Confining the equilibrium size of ¹Ag in two electrons on four charges 1/2 (75° rhombus)

Two electrons move in the continuum around fixed point charges: X(1), X(2), X(3) and X(4) go round a rhombus of side R, whose angle at X(1) is 75°. In atomic units Ĥ = h₁ + h₂ + 1/r₁₂ + C/R, with h = −∇²/2 − (1/2)/r_X(1) − (1/2)/r_X(2) − (1/2)/r_X(3) − (1/2)/r_X(4). Here C/R is the centres' exact repulsion, so C is 4·(1/4)/1 + (1/4)/1.218 + (1/4)/1.587 ≈ 1.363. The point group is D2h, with X(1) at (0.79, 0, 0)R, X(2) at (0, 0.61, 0)R, X(3) at (−0.79, 0, 0)R and X(4) at (0, −0.61, 0)R. E(R) is the lowest level in ¹Ag (totally symmetric). Where is its minimum, with the shape held fixed?

Bounds are rounded outwards (lower ones down, upper ones up), C is rounded down in the bound for small R, and each chord's constant term comes from its rounded slope. Gaps and percentages come from the printed numbers, and the gaps are rounded up.

At each size, h is replaced by certified lower bounds on its levels, and 1/r₁₂ by the smaller (Q r₁₂ Q)⁻¹ on a set Q of orbital pairs. That is Bazley's lower bound on E, and it also gives a ρ below the next level. A normalized ψ of K correlated Gaussians gives the upper bound λ, with residual r = (Ĥ − λ)ψ. For a shift c that makes Ĥ + c positive, (Ĥ − E)(Ĥ − ρ)/(Ĥ + c) ≥ 0. This weighted form of Temple's inequality puts E within the gap μ(ρ + c)/(ρ − λ) of λ, for a certified μ ≥ ⟨r|(Ĥ + c)⁻¹|r⟩, rounded up far enough to cover the rounding of λ. An uncertified scan with a small basis locates the well and guides the choice of sizes. At R = 1.79, where ρ = −0.308 and c = 1.849:

K | λ | weighted gap
8 | −0.5842 | 0.00442·1.541/0.2762 ≤ 0.0247
16 | −0.58581 | 0.000788·1.541/0.27781 ≤ 0.00438
32 | −0.586072 | 0.000132·1.541/0.278072 ≤ 0.000732
64 | −0.5861177 | 1.24×10⁻⁵·1.541/0.2781177 ≤ 0.0000688
128 | −0.58612179 | 1.31×10⁻⁶·1.541/0.27812179 ≤ 0.00000726
256 | −0.586122203 | 1.77×10⁻⁷·1.541/0.278122203 ≤ 0.000000981

The well's lowest upper bound is U = −0.586122203, at R = 1.79. Other sizes, each with its own c, can do with fewer Gaussians where they lie well above that:

R | Bazley | ρ | K | λ | weighted gap | best lower bound L | seconds
0.9 | −0.4005 | 0.051 | 16 | −0.37659 | 0.000608·2.717/0.42759 ≤ 0.00387 | −0.38046 | 6.0
1.5 | −0.5922 | −0.259 | 32 | −0.575918 | 0.000117·1.763/0.316918 ≤ 0.000651 | −0.576569 | 8.4
1.72 | −0.5989 | −0.298 | 128 | −0.58564811 | 1.29×10⁻⁶·1.6/0.28764811 ≤ 0.00000718 | −0.58565529 | 36
1.774 | −0.5985 | −0.306 | 256 | −0.58609894 | 2.01×10⁻⁷·1.556/0.28009894 ≤ 0.00000112 | −0.58610006 | 110
1.7855 | −0.5987 | −0.307 | 256 | −0.58612045 | 1.95×10⁻⁷·1.56/0.27912045 ≤ 0.00000109 | −0.58612154 | 130
1.79 | −0.5985 | −0.308 | 256 | −0.586122203 | 1.77×10⁻⁷·1.541/0.278122203 ≤ 0.000000981 | −0.586123184 | 130
1.794 | −0.5986 | −0.309 | 256 | −0.586120661 | 1.80×10⁻⁷·1.542/0.277120661 ≤ 0.000001002 | −0.586121663 | 120
1.805 | −0.5982 | −0.308 | 256 | −0.58610167 | 2.18×10⁻⁷·1.547/0.27810167 ≤ 0.00000122 | −0.58610289 | 100
1.86 | −0.5973 | −0.316 | 128 | −0.58570194 | 1.32×10⁻⁶·1.502/0.26970194 ≤ 0.00000736 | −0.58570930 | 38
2.12 | −0.5880 | −0.335 | 32 | −0.578582 | 0.000131·1.373/0.243582 ≤ 0.000739 | −0.579321 | 8.3
3.5 | −0.5051 | −0.388 | 8 | −0.4995 | 0.00516·0.783/0.1115 ≤ 0.0363 | −0.5051 | 6.8
7.5 | −0.3597 | −0.330 | 8 | −0.3556 | 0.00606·0.649/0.0256 ≤ 0.1537 | −0.3597 | 6.4
16 | −0.2914 | −0.291 | 8 | −0.2901 | no bound | −0.2914 | 13

Scaling lengths by R turns R²Ĥ into a kinetic energy plus R times a fixed potential, so R²E is concave and lies above its chords. Between sizes a and b, R²(E − U) is therefore at least its own chord less |U|(R − a)(b − R). Give each size with L > U the reach w = R√((L − U)/|U|), rounded down. By Cauchy–Schwarz, E stays above U between two sizes whose reaches add up to more than the step between them:

R | L − U | w | w + next w, against the step
0.9 | 0.205662203 | 0.533 | 0.724 > 0.6
1.5 | 0.009553203 | 0.191 | 0.2395 > 0.22
1.72 | 0.000466913 | 0.0485 | 0.0594 > 0.054
1.774 | 0.000022143 | 0.0109 | 0.01279 > 0.0115
1.7855 | 0.000000663 | 0.00189 | —
1.79 | −0.000000981 | no reach | —
1.794 | 0.000000540 | 0.00172 | 0.01202 > 0.011
1.805 | 0.000019313 | 0.0103 | 0.0596 > 0.055
1.86 | 0.000412903 | 0.0493 | 0.2773 > 0.26
2.12 | 0.006801203 | 0.228 | 1.528 > 1.38
3.5 | 0.081022203 | 1.3 | 5.96 > 4
7.5 | 0.226422203 | 4.66 | 15.96 > 8.5
16 | 0.294722203 | 11.3 | —

For small R, uniting the centres and dropping the electrons' repulsion (1s², charge 2) gives E ≥ −4 + 1.3628/R, which is at least 0.54 up to R = 0.3. Its reach there is 0.415, and 0.948 > 0.6 joins it to R = 0.9. For large R, the lowest level of h is above −0.2143 at R = 16 and never falls on stretching (Lieb and Simon), so from there on E ≥ −0.4286 > U. Over all R, then, E is lowest between R = 1.7855 and 1.794 (±0.24%). The chords there, rounded down to R²E ≥ 1.875360860 − 2.096848131R and 1.880003316 − 2.099441682R, keep E above −0.58612348 and −0.58612336, so that minimum is in [−0.58612348, −0.586122203]. The minimum is between 0.336122203 and 0.33612348 below separated centres with one 1s electron on a charge 1/2 and one 1s electron on another charge 1/2 (−1/8 − 1/8 = −0.25), a depth known to ±0.00019%. Other ways of breaking up, or of changing shape, may lie lower. Bazley's bounds alone first exceed U at R = 0.9 and 3.5, going outwards.